Ising network of five spins with a mode that stretches two bonds

With Pauli matrices X, Y, Z, and no cut-off on the quanta, whose energy is the unit,
H = h + a†a + gV(a + a†), g = 0.6,
h = 0.5(X₁ + X₂ + X₃ + X₄ + X₅) − 0.5(Z₁Z₂ + Z₁Z₄ + Z₂Z₃ + Z₂Z₅ + Z₃Z₄ + Z₃Z₅ + Z₄Z₅),
V = Z₁Z₄ + Z₂Z₃.
Enclose the lowest energy E.

Bounds are rounded outwards (lower ones down, upper ones up). Gaps come from the printed numbers.

h has the lowest level −3.989. With |A|² = A†A, dropping |a + gV|² leaves h − 0.36V² ≥ −5.287, where
V² = 2 + 2Z₁Z₂Z₃Z₄.
The bound ignores the commutators
C = [h, V] = −i(Y₁Z₄ + Z₁Y₄ + Y₂Z₃ + Z₂Y₃),
D = [V, C] = −2(X₁ + X₂ + X₃ + X₄),
C†C = 4 + 2(X₁X₄ + X₂X₃) + 2(Y₁Y₂Z₃Z₄ + Y₁Z₂Y₃Z₄ + Z₁Y₂Z₃Y₄ + Z₁Z₂Y₃Y₄).

Eigenstates have ⟨[H, Va]⟩ = ⟨(C − V)a − gV²⟩ = 0. Adding cg times this and its adjoint turns the square into |a + g(1 − c)V − gcC|², and leaves h − g²[(1 + c²)V² − c(1 − c)D + c²C†C]. Its lowest level, a lower bound on E for any c, is at least −5.266 at c = 0.03, −5.257 at 0.05, −5.248 at 0.1, −5.259 at 0.15 and −5.291 at 0.2 (near the best of eleven values tried, 10 ms in all). For c = 0.1 the operator is
h − 0.3636V² + 0.0324D − 0.0036C†C = −0.7416 + 0.4352(X₁ + X₂ + X₃ + X₄) + 0.5X₅ − 0.5(Z₁Z₂ + Z₁Z₄ + Z₂Z₃ + Z₂Z₅ + Z₃Z₄ + Z₃Z₅ + Z₄Z₅) − 0.0072(X₁X₄ + X₂X₃) − 0.0072(Y₁Y₂Z₃Z₄ + Y₁Z₂Y₃Z₄ + Z₁Y₂Z₃Y₄ + Z₁Z₂Y₃Y₄) − 0.7272Z₁Z₂Z₃Z₄.

The adiabatic bound works with the coordinate q = (a + a†)/2 instead. The zero-point energy of an oscillator of frequency κ gives a†a ≥ (1 − κ²)q² − (1 − κ)/2, and what is left can be minimized at each q. The lowest level of h + 1.2qV is concave in q, so it lies above its chords, and its slope is at most 2.4 in size. At q = −1.4, −1.2, …, 1.4 it is at least −7.113, −6.648, −6.186, −5.729, −5.277, −4.833, −4.401, −3.989, −3.614, −3.315, −3.189, −3.315, −3.614, −3.989, −4.402. With κ = 0.2 the worst piece is −3.858 + 2.325q + 0.96q² − 0.4, at q ≈ −1.211, so E ≥ −5.666. A finer and wider grid gives −5.666 at κ = 0.15, and a coherent state at q = −1.15 gives E ≤ −5.209.

Ritz gives −4.666 with 1 quantum, −4.977 with 2, −5.185 with 4 and −5.218714 with 8. From below, E ≥ x if every 32×32 pivot Fₙ = h + n − x − (n + 1)g²VFₙ₊₁⁻¹V is positive, where a completed square shows Fₙ ≥ n/2 for large n. With that and Ritz at 21 quanta, E is in [−5.2188021, −5.2188020] (60 ms). Relative to the shift from h's level (≈ 1.23) the gaps are 5.5% (square), 2.4% (commutator) and 36% (adiabatic).

uncertified means | h | V² | D | C†C
lowest level at c = 0 | −3.94 | 3.73 | 2.28 | 4.29
at c = 0.1 | −3.91 | 3.80 | 1.92 | 4.27
Ritz state, with ⟨a†a⟩ ≈ 1.3 | −3.88 | 3.84 | 1.66 | 4.42

As g varies, with the lower bounds on the left:
g | square | commutator (c) | adiabatic (κ) | E | coherent state
0.15 | −4.066 | −4.061 (0.15) | −4.263 (0.75) | [−4.056, −4.055] | −4.051
0.3 | −4.302 | −4.285 (0.15) | −4.606 (0.5) | [−4.269, −4.268] | −4.258
0.45 | −4.706 | −4.675 (0.1) | −5.059 (0.3) | [−4.650, −4.649] | −4.637
0.6 | −5.287 | −5.248 (0.1) | −5.666 (0.15) | [−5.219, −5.218] | −5.209
0.9 | −7.003 | −6.965 (0.05) | −7.415 (0.1) | [−6.938, −6.937] | −6.932
1.2 | −9.467 | −9.435 (0.05) | −9.902 (0.05) | [−9.415, −9.414] | −9.412